Two fermions and an impurity in a one-dimensional trap

Two identical fermions A of mass 1 and an atom B of mass 6 move on a continuous line, each in a harmonic trap with ħ = ω = 1. Pairs repel by gδ(x − x′), with g(AB) = 5. E is the lowest level of even parity of the internal motion, without the centre of mass's ½.

Bounds are rounded outwards (lower ones down, upper ones up). Gaps come from the printed numbers.

In mass-scaled coordinates this is a plane oscillator, where a pair of reduced mass μ makes a δ line of strength γ = g√μ: 5√(6/7) = 4.6291 for AB. Each ordering fills a wedge of angle φ, with cos²φ = (1/2) × (6/7)/1² = 3/7 (49.107°) for AAB and cos²φ = (6/7) × (6/7)/6² = 1/49 (81.787°) for ABA. Free levels are 3, 5, 5, 7, 7, 7, 9, 9, …, and hard cores on all three pairs give 1 + 180°/49.107° in AAB, so 3 ≤ E ≤ 4.666.

In the free state with (1, 1) quanta along and across AA, √π V = 2 × 4.6291 × 36/49 ≈ 6.802, so first order estimates 3 + 6.802/√π = 6.838, beyond even the hard-core value.

Weinstein weakens each line by letting it act on only n Hermite modes. With G their free resolvent, each negative eigenvalue of 1/γ + G(ε) is a level lifted above ε. Take ε = 3.46 and the mode exp(−x²/2), which leaves 2.96 for the motion across. On one line G = Γ(−1.23)/2Γ(−0.73) = −0.463068. Between lines √π G = Σⱼ C(2j, j) 4⁻ʲ cos²ʲφ/(2j + 1 − ε):
AB and the other AB: −1/2.46 − (1/98)/0.46 + (3/19208)/1.54 + 2.66×10⁻⁶/3.54 + 4.74×10⁻⁸/5.54 + …, so the whole series gives G = −0.241803.
On the normalized difference of the AB modes, 1/γ + G = 0.216025 − 0.463068 + 0.241803 ≈ −0.0052. Of one free level under 3.46, none can stay, so E ≥ 3.46. At 3.51, 0.060 lifts zero of one, too few.

Rayleigh–Ritz with polynomials in each wedge's polar coordinates gives upper bounds. Gaps are relative to the shift from 3, about 1.34.
n | trial functions | lower | upper | gap | time
1 | hard cores | 3.46 | 4.67 | 90% | 30 ms
2 | 10 | 4.31 | 4.51 | 15% | 30 ms
4 | 36 | 4.33803 | 4.33825 | 0.016% | 40 ms
8 | 78 | 4.3382075 | 4.3382145 | 0.00052% | 50 ms
16 | 170 | 4.33821393 | 4.33821436 | 3.2×10⁻⁵% | 60 ms
So 4.33821393 ≤ E ≤ 4.33821436.

The same methods enclose the other low levels of this symmetry.
level | free | bounds (lower at n = 8) | all cores hard
second | 5 | [5.178504, 5.178506] | 1 + 360°/81.787° ≈ 5.402 in ABA
third | 5 | [6.286969, 6.287011] | 3 + 180°/49.107° ≈ 6.665 in AAB
fourth | 7 | [7.161598, 7.161605] | 3 + 360°/81.787° ≈ 7.402 in ABA
fifth | 7 | [7.965684, 7.965686] | 1 + 360°/49.107° ≈ 8.331 in AAB
sixth | 7 | [8.24379, 8.24396] | 5 + 180°/49.107° ≈ 8.665 in AAB

Scaling all couplings:
g(AB) | lower at n = 16 | upper
0.5 | 3.3357892 | 3.3357893
2.5 | 4.0427966 | 4.0427970
10 | 4.5102266 | 4.5102271
50 | 4.6375298 | 4.6375302